The best order of 6 unequal parallel dipoles on a ring

6 classical particles move on a circle of radius 1: 2 of kind A (moment q = 1), 3 of kind B (moment q = 3) and 1 of kind C (moment q = 4). A pair at chord distance r adds qq′/r³. Find the order in the ground state, and enclose its energy E₀.

Bounds, including the cost of other orders, are rounded outwards (lower ones down, upper ones up), and the closest rival's energy down and its slack up. Percentages come from the printed bounds.

Clusters first. Each pair is best off diametrically opposite, which gives AA 1 × 0.125, AB 6 × 0.375, AC 2 × 0.5, BB 3 × 1.125, BC 3 × 1.5. So E₀ ≥ 11.25. The sum of a triple's three such pair energies has the minimum (certified as below) AAB 1.286 (×3), AAC 1.616 (×1), ABB 2.720 (×6), ABC 3.387 (×6), BBB 5.196 (×1), BBC 6.327 (×3). Each pair lies in 4 triples, and dividing the total by 4 gives E₀ ≥ 16.57. The 15 clusters of 4, divided by 6, give 23.06. The 6 clusters of 5, divided by 4, give 30.84.

In a fixed cyclic order a pair's angle θ stays between 0 and 2π, and with r = 2 sin(θ/2) its energy has a second derivative of at least (3/32)qq′. Under shifts δ with Σqδ = 0, the pairs' Taylor terms ½ × (3/32)qq′(δ − δ′)² add up to (45/64)Σqδ², as Σq = 15. So trial angles with net torques G (per radian) bound their whole order by E ≥ E_trial − Σ (16/45)G²/q. Take ABBBAC at 0, 53.8, 122.3, 190.9, 244.7, 302.3 degrees. For each later particle, a row gives the distance, the pair energy and the torque on that particle, each calculated from the angles.
A₁ | 0.905, 4.04915, 11.972 | 1.752, 0.55807, 0.461 | 1.991, 0.38013, −0.054 | 1.69, 0.20733, −0.197 | 0.965, 4.45071, −12.119
B₂ | 1.126, 6.31072, 13.903 | 1.861, 1.39531, 0.822 | 1.991, 0.38013, −0.054 | 1.653, 2.65596, −2.713
B₃ | 1.127, 6.28652, 13.824 | 1.753, 0.55727, 0.46 | 2, 1.5, 0
B₄ | 0.905, 4.04915, 11.972 | 1.652, 2.6607, 2.723
A₅ | 0.964, 4.47193, 12.202
particle | G | slack
A₁ | −0.063 | 0.0014
B₂ | 0.014 | 2.3×10⁻⁵
B₃ | 0.08 | 0.00076
B₄ | −0.103 | 0.0013
A₅ | −0.021 | 0.00016
C₆ | 0.093 | 0.00077
The rows' pair energies sum to 9.64539 + 10.74212 + 8.34379 + 6.70985 + 4.47193. The minimum for ABBBAC is therefore in [39.9086, 39.9131].

trial for ABBBAC | lower | upper | gap/E₀
equal spacing | −16 | 42 | 145%
equilibrium rounded to 5° | 28 | 41 | 33%
equilibrium rounded to 1° | 39.51 | 39.93 | 1.1%
equilibrium rounded to 0.1° | 39.9086 | 39.9131 | 0.011%
Measured from the final upper bound, the cluster bounds leave 72%, 58%, 42% and 23%.

The closest rival, ABBABC, taken at 0, 53.8, 122, 175.5, 229.1, 302.3, has the torques 0.015, 0.0001, −0.018, 0.043, −0.022, −0.018, so it can't go below its energy less its slack, 40.056 − 0.001 = 40.055. Certifying all 6 orders (up to rotation and reflection) at their equilibria, in interval arithmetic, took 0.02 s.
rank | order | spacings, each to the nearest degree | E, at least
1 | ABBBAC | 54, 69, 69, 54, 58, 58 | 39.9129
2 | ABBABC | 54, 68, 54, 54, 73, 58 | 40.056
3 | ABABBC | 54, 53, 53, 69, 73, 58 | 40.096
4 | ABABCB | 53, 53, 53, 73, 73, 53 | 40.249
5 | AABBBC | 41, 53, 68, 69, 73, 57 | 40.540
6 | AABBCB | 41, 53, 68, 73, 73, 53 | 40.754
The first equilibrium's energy is at most 39.9130. So 39.9129 ≤ E₀ ≤ 39.9130, and the ground state is ABBBAC. Any inequivalent order costs at least 0.14 more, about 0.35% of E₀.